Delsarte–Yudin bounds for 36 particles on the sphere S⁴ with the long-range repulsion −r

N = 36 classical particles lie on the unit sphere in ℝ⁵, and r is the chord between two. The energy E sums −r over all 630 pairs, and E₀ is its minimum.

Bounds are rounded outwards (lower ones down, upper ones up). Gaps come from the printed bounds, and shares of the gap are rounded so that they add up.

With t = x·y = 1 − r²/2, a pair has f(t) = −(2 − 2t)^(1/2). The zonal polynomials of S⁴ are P₁ = t, P₂ = (5t² − 1)/4, P₃ = (7t³ − 3t)/4, P₄ = (21t⁴ − 14t² + 1)/8, P₅ = (33t⁵ − 30t³ + 5t)/8, P₆ = (429t⁶ − 495t⁴ + 135t² − 5)/64, … By the addition theorem, each structure factor S_k = 1 + (1/18) Σ_pairs P_k(t) is a sum of squares. For h = Σ c_k P_k,
E = 648 c₀ − 18 h(1) + Σ_pairs (f − h) + 18 Σ_(k≥1) c_k S_k,
so E₀ ≥ 648 c₀ − 18 h(1) if h ≤ f and c₁, c₂, … ≥ 0.

Where should h touch f? The uniform moments are ⟨t^j⟩ = 0, 1/5, 0, 3/35, 0, 1/21, … If S₁ to S_m vanished, a particle's 35 partners would have Σ t^j = 36⟨t^j⟩ − 1 = −1, 31/5, −1, 73/35, −1, 5/7, … up to j = m. Rule m, the Gauss or Radau quadrature for these sums, puts w partners at each root t of a polynomial. As f's derivatives are nonnegative, its Hermite interpolant there is an h ≤ f. Each has c_k ≥ 0, and proves E₀ ≥ 18 Σ w f. The last column is the rule's own 1 + Σ w P_(m+1)(t), which no real configuration can make negative. All entries are calculated from the unrounded t and w.
m | polynomial | t (w) | f(t) | lower bound | S_(m+1)
1 | 35t + 1 | −1/35 (35) | −1.434 | −903.6 | −7.7
2 | (t + 1)(85t − 13) | −1 (5.51), 0.153 (29.49) | −2.000, −1.302 | −889.27 | −7.7
3 | 75t² + 10t − 13 | −0.488 (15.92), 0.355 (19.08) | −1.725, −1.136 | −884.468 | −2.3
4 | (t + 1)(91t² − 6t − 13) | −1 (1.37), −0.346 (17.79), 0.412 (15.84) | −2.000, −1.641, −1.084 | −883.880 | −1.1
5 | 56t³ + 35t² − 14t − 5 | −0.798 (3.71), −0.259 (16.73), 0.432 (14.56) | −1.896, −1.587, −1.066 | −883.7808 | 2.3
At m = 6, the rule has a root outside (−1, 1). Rule 5 has S₇ = 3.1, S₈ = −0.53, S₉ = −0.037, S₁₀ = 1.6, S₁₁ = 1.1.

For an explicit h of degree 5, round the nodes to −0.8, −0.8, −0.3, −0.3, 0.4, 0.4 (doubled where h is tangent). Calculated unrounded and shown to 7 decimals, f's divided differences are
order 0: −1.8973666, −1.8973666, −1.6124515, −1.6124515, −1.0954451, −1.0954451
order 1: 0.5270463, 0.5698301, 0.6201737, 0.7385806, 0.9128709
order 2: 0.0855676, 0.1006872, 0.1691528, 0.2489862
order 3: 0.0302391, 0.0570547, 0.1140477
order 4: 0.0223464, 0.0474942
order 5: 0.0209565
h = −1.8973666 + 0.5270463(t + 0.8) + 0.0855676(t + 0.8)² + 0.0302391(t + 0.8)²(t + 0.3) + 0.0223464(t + 0.8)²(t + 0.3)² + 0.0209565(t + 0.8)²(t + 0.3)²(t − 0.4)
= −1.4143561 + 0.7064022t + 0.1776856t² + 0.0963758t³ + 0.0600681t⁴ + 0.0209565t⁵
= −1.3736703 + 0.7526957 P₁ + 0.1741848 P₂ + 0.0659584 P₃ + 0.0228831 P₄ + 0.0050804 P₅.
Here f − h = (t + 0.8)²(t + 0.3)²(t − 0.4)² f⁽⁶⁾(ξ)/720 ≥ 0, h(1) = −0.3528679 and E₀ ≥ −883.787.

Rule 5 violates S₈ ≥ 0. Linear programs go further, with h ≤ f proved in interval arithmetic.
degree | k > 5 held at S_k ≈ 0 | nearest shells t (w) with w ≥ 0.01, uncertified | lower bound | next S_k ≤ −0.002 (k ≤ 20) | seconds
8 | 8 | −0.759 (3.84), −0.251 (16.43), 0.433 (14.49) | −883.7784 | S₉ = −0.55 | 0.04
9 | 8, 9 | −0.562 (3.5), −0.228 (14.95), 0.434 (14.37) | −883.7754 | – | 0.04

The best of 1000 numerical descents has, numerically, 2 kinds of site (24 + 12), with t from −1 to 0.532. Its verified energy gives −883.7754 ≤ E₀ ≤ −883.7151. Random positions average −864.00, so the correlation energy (the amount that the upper bound saves) is 19.72. Relative to the correlation energy, the gap is 101% at degree 1, 28% at 2, 3.8% at 3, 0.84% at 4, 0.33% at 5, 0.32% at 8 and 0.31% at 9.

Of the remaining gap of 0.0603, Σ (f − h) supplies 62.8% (all shares are uncertified, and from unrounded values). Here the trial's pairs are assigned to the relaxed optimum's nearest shell in t:
r | partners, relaxed | partners, trial | share of gap
1.064 | 14.4 | 14.33 | 44.9%
1.567 | 14.9 | 10 | 11.5%
1.767 | 3.50 | 9.67 | 0.6%
1.928 | 2.19 | 1 | 5.8%
The S_k supply 37.2%. Forbidding P_k at degree 9 adds the last column to the relative gap. A 0 means zero within the solvers' tolerance.
k | c_k | relaxed S_k | trial S_k | share of gap | loss
1 | 0.753 | 0 | 0 | 0% | 1200%
2 | 0.175 | 0 | 6.4×10⁻⁵ | 0.3% | 87%
3 | 0.0675 | 0 | 0 | 0% | 23%
4 | 0.0242 | 0 | 0.0091 | 6.6% | 3.3%
5 | 0.00563 | 0 | 0 | 0% | 0.47%
6 | 0 | 2.5 | 3.6 | 0% | 0
7 | 0 | 2.6 | 0 | 0% | 0
8 | 0.000581 | 0 | 1.7 | 30.3% | 0.025%
9 | 0.000433 | 0 | 0 | 0% | 0.015%

No slack term can exceed the gap, so a ground state has every r ≥ 0.44 (by interval bounds on the last f − h; the trial's least is 0.968) and S₁ ≤ 0.0603/(18c₁) ≤ 0.0045, or |Σx| ≤ 0.41.